Exact dimer ground states of a spin-(1, 1, ½) chain with one dimer and a lone spin per cell

Each cell n ∈ ℤ has spins aₙ, bₙ and cₙ of lengths 1, 1 and ½ (ħ = 1), in that order. With Tₙ = aₙ + bₙ,

H = D + λV, D = Σₙ 0.5 Tₙ², V = Σₙ [bₙ·Tₙ₊₁ + 2 cₙ·Tₙ₊₁].

Singlets on these dimers have energy 0. Bracket the range −λ₋ ≤ λ ≤ λ₊ in which no state is lower.

Bounds are rounded outwards (lower ones down, upper ones up), but values after ≈ are rounded to the nearest. Percentages come from the printed bounds.

If C is a spin, or a sum of spins, outside a dimer of total spin T, and has length at most ℓ, then −r T²/2 ≤ C·T ≤ ℓ T²/2, with r = 1 for ℓ = ½ and ℓ + 1 otherwise, the triplet being the worst case. H ≥ 0 as long as each dimer's term in D pays for its terms in λV.

For λ > 0, the terms of V, grouped by dimer, obey (bₙ₋₁ + cₙ₋₁)·Tₙ + cₙ₋₁·Tₙ ≥ −(5/2 + 1) Tₙ²/2, so λ₊ ≥ 2/7. H is also the sum of the translates of

0.5 T₂² + λ[b₁·T₂ + 2 c₁·T₂],

which on b₁…b₂ first turns negative at |λ| = 0.2929 for total spin ½, 0.6180 for 3/2 and 2.1213 for 5/2 (and no sooner for any other), so λ₊ ≥ 0.292.

Any state with ⟨λV⟩ < 0 wins once |λ| > ⟨D⟩/|⟨V⟩|. Trial states that gained little or nothing are left out. As a product state that repeats every two cells, couple c₁ + b₂ (spin 3/2) with a₂ to total spin ½, pointing down, so that ⟨c₁·a₂⟩ = −5/6, ⟨a₂·b₂⟩ = −5/3, ⟨cᶻ₁⟩ = −5/18, ⟨bᶻ₂⟩ = −5/9 and ⟨aᶻ₂⟩ = 1/3; likewise c₂ + b₃ with a₃, pointing up. Per cell this has ⟨D⟩ = 1/3 and ⟨V⟩ = −64/81, so λ₊ ≤ 27/64 ≈ 0.4219. The best state of a finite run, with singlets and unpolarized lone spins elsewhere, gives λ₊ ≤ 0.4059 on a₁…b₂ (total spin ½), 0.3476 on c₁…b₃ (0), 0.3370 on a₁…b₃ (0) and 0.3351 on c₁…b₄ (½). Matrix-product states of bond dimension χ give λ₊ ≤ 0.7384/2.2306 ≤ 0.3311 (χ = 8) and 0.7165/2.1752 ≤ 0.3294 (χ = 16). Sharing each term among its copies in a cluster, equally or optimally, gives these lower bounds on λ₊:

best cluster tried of each length | equal shares | optimized | short of 0.3294 by | time
b₁…b₂ | 0.292 | 0.292 | 11% | 0.02 s
b₁…c₂ | 0.292 | 0.292 | 11% | 0.03 s
b₁…a₃ | 0.292 | 0.292 | 11% | 0.03 s
b₁…b₃ | 0.292 | 0.314 | 4.7% | 0.09 s
b₁…c₃ | 0.292 | 0.314 | 4.7% | 0.2 s
c₁…b₄ | 0.284 | 0.315 | 4.4% | 3 s

So 0.315 ≤ λ₊ ≤ 0.3294. The lower bound comes from the row c₁…b₄, and the upper from the state with χ = 16, by separate certificates that are not printed.

For λ < 0, the terms of −V, grouped by dimer, obey −(bₙ₋₁ + cₙ₋₁)·Tₙ − cₙ₋₁·Tₙ ≥ −(3/2 + 1/2) Tₙ²/2, so λ₋ ≥ 1/2.

As a product state that repeats every cell, point a₁, b₁, c₁ up. Per cell this has ⟨D⟩ = 3 and ⟨V⟩ = 4, so λ₋ ≤ 3/4. Finite runs give λ₋ ≤ 0.6637 on a₁…b₂ (total spin 3/2), 0.6004 on c₁…b₃ (2), 0.5687 on a₁…b₃ (2) and 0.5601 on c₁…b₄ (5/2). Matrix-product states give λ₋ ≤ 0.7423/1.3739 ≤ 0.5403 (χ = 8), 0.6800/1.2641 ≤ 0.538 (χ = 16) and 0.6628/1.2335 ≤ 0.5374 (χ = 32). Clusters give these lower bounds on λ₋:

best cluster tried of each length | equal shares | optimized | short of 0.5374 by | time
b₁…b₂ | 0.4999 | 0.4999 | 7.0% | 0.01 s
b₁…c₂ | 0.4999 | 0.4999 | 7.0% | 0.02 s
c₁…b₃ | 0.424 | 0.511 | 4.9% | 0.03 s
b₁…b₃ | 0.4999 | 0.514 | 4.4% | 0.08 s
b₁…c₃ | 0.4999 | 0.514 | 4.4% | 0.2 s
c₁…b₄ | 0.456 | 0.521 | 3.1% | 2 s

So 0.521 ≤ λ₋ ≤ 0.5374. The lower bound comes from the row c₁…b₄, and the upper from the state with χ = 32, by separate certificates that are not printed.